Five s and d bosons between the U(5), O(6) and SU(3) limits: the lowest L = 2 level

In the interacting boson model of a nucleus, five bosons occupy one s and five d states. With n_d the number of d bosons, d̃_m = (−1)^m d_(−m) and T_k = [d† × d̃] coupled to rank k,
H = 40 n_d − Q·Q, Q = d†s + s†d̃ − 0.6 (√7/2) T₂,
in units of the quadrupole strength. Bound E, the lowest energy with angular momentum L = 2.

After allowing for any numerical error, bounds are rounded outwards (lower ones down, upper ones up), and gaps come from the printed numbers. In the pair matrices, diagonal elements are rounded down, and the others away from zero.

Q = 0.4 Q′ + 0.6 Q″ mixes generators of O(6) and SU(3), so Q·Q = 0.4 Q′·Q′ + 0.6 Q″·Q″ − 0.42 T₂·T₂. In the labels σ of O(6) and τ of O(5), Q′·Q′ = σ(σ + 4) − τ(τ + 3), while Q″·Q″ = C/2 − 3L(L + 1)/8 with the SU(3) Casimir C = λ² + μ² + λμ + 3λ + 3μ, and T₂·T₂ = [4n_d(n_d + 5) − 4τ(τ + 3) + L(L + 1)]/14. So at L = 2, H = f − 0.4 σ(σ + 4) − 0.3 C, with f = 40.6 n_d + 0.12 n_d² + 0.28 τ(τ + 3) + 1.53, and E is at least the sum of the parts' minima. This L allows τ = 1, 2, 4, 5 with n_d = τ, τ + 2, …, and f is least at n_d = 1, τ = 1. With σ ≤ 5 and C ≤ 10·13 (at λ = 10, μ = 0), E ≥ 43.37 − 18 − 39 ≥ −13.63. The first two parts both conserve τ, and together are tridiagonal in n_d, since σ(σ + 4) = 5·9 − P†P with P = d̃·d̃ − s². At τ = 1 the diagonal is (30.17, 113.93, 205.05) and the off-diagonal −0.4·(√168, √72), with no eigenvalue below 29.85. Next, τ = 2 has none below 70.21, τ = 4 none below 155.69 and τ = 5 none below 200.73. So E ≥ 29.85 − 39 ≥ −9.15.

H is also a sum over 10 pairs, once one-body terms are shared among 4 partners. On the pair states (s², d²) of spin 0, (sd, d²) of spin 2 and d² of spin 4, the pair Hamiltonian, rounded so that its lowest eigenvalues can only fall, is [−2.5, −4.4722; −4.4722, 17.925], [6.3425, 2.245; 2.245, 19.455] and 18.825, with lowest eigenvalues ≥ −3.4363, 5.9687 and 18.825. So E ≥ 10·(−3.4363) ≥ −34.37. Fixing ⟨L·L⟩ = 6 gives −18.25.

Squares of one-body operators can't be negative, so they can be subtracted from H first, as can any multiple of L·L − 6, which vanishes in this sector. The best choice, rounded, is O₁†·O₁ + 1.76 (L·L − 6), with O₁ = −0.2 d†s + 2.1 s†d̃. The pair matrices become [−1.544, −2.5939; −2.5939, 32.616], [−0.844, 2.245; 2.245, 23.586] and −1.684, with lowest eigenvalues ≥ −1.7399, −1.0486 and −1.684. So E ≥ 10·(−1.7399) ≥ −17.40. Unrounded, the bound is −17.29. Reoptimized, it falls to −18.25 without the squares of rank 2, while any other one kind can be left out to these digits.

The lowest L = 2 states of the three symmetry limits, and diagonalization (25 states), give upper bounds. The relaxations' moments are uncertified.
source | bound on E | ⟨n_d⟩ | ⟨n_d²⟩ | ⟨Q·Q⟩
U(5) vibrator | ≤ 10.38 | 1.00 | 1.00 | 29.63
O(6) γ-soft rotor | ≤ 36.72 | 2.00 | 5.20 | 43.29
SU(3) rotor | ≤ 74.02 | 3.07 | 10.69 | 48.95
diagonalization | ≤ 7.67 | 1.07 | 1.26 | 35.09
with squares (40 ms) | ≥ −17.29 | 0.31 | 1.54 | 29.59
pairs and L·L (30 ms) | ≥ −18.25 | 0.38 | 1.92 | 33.61
So −9.15 ≤ E ≤ 7.67, with the lower bound from the tridiagonal matrices. Relative to the quadrupole energy 35.09, the gaps are 61% for the separate Casimirs, 48% for the tridiagonal bound, 74% for pairs with ⟨L·L⟩ fixed and 71% with squares. Those last two fix only the mean of L·L, and mixing 3/55 of the true L = 10 level into the L = 0 one meets that at the energy (3/55)·188.25 + (52/55)·(−27.69) ≈ −15.91, which no positivity condition could exclude.

Two lower bounds and the upper bound, for even L up to 8:
L | tridiagonal | with squares | E ≤
0 | −49.40 | −27.72 | −27.69
2 | −9.15 | −17.29 | 7.67
4 | 34.78 | 9.55 | 46.93
6 | 82.35 | 53.23 | 90.15
8 | 133.52 | 112.80 | 137.29
E(2) − E(0) lies between 18.54 and 35.39, and the ratio [E(4) − E(0)]/[E(2) − E(0)] between 1.76 and 4.03.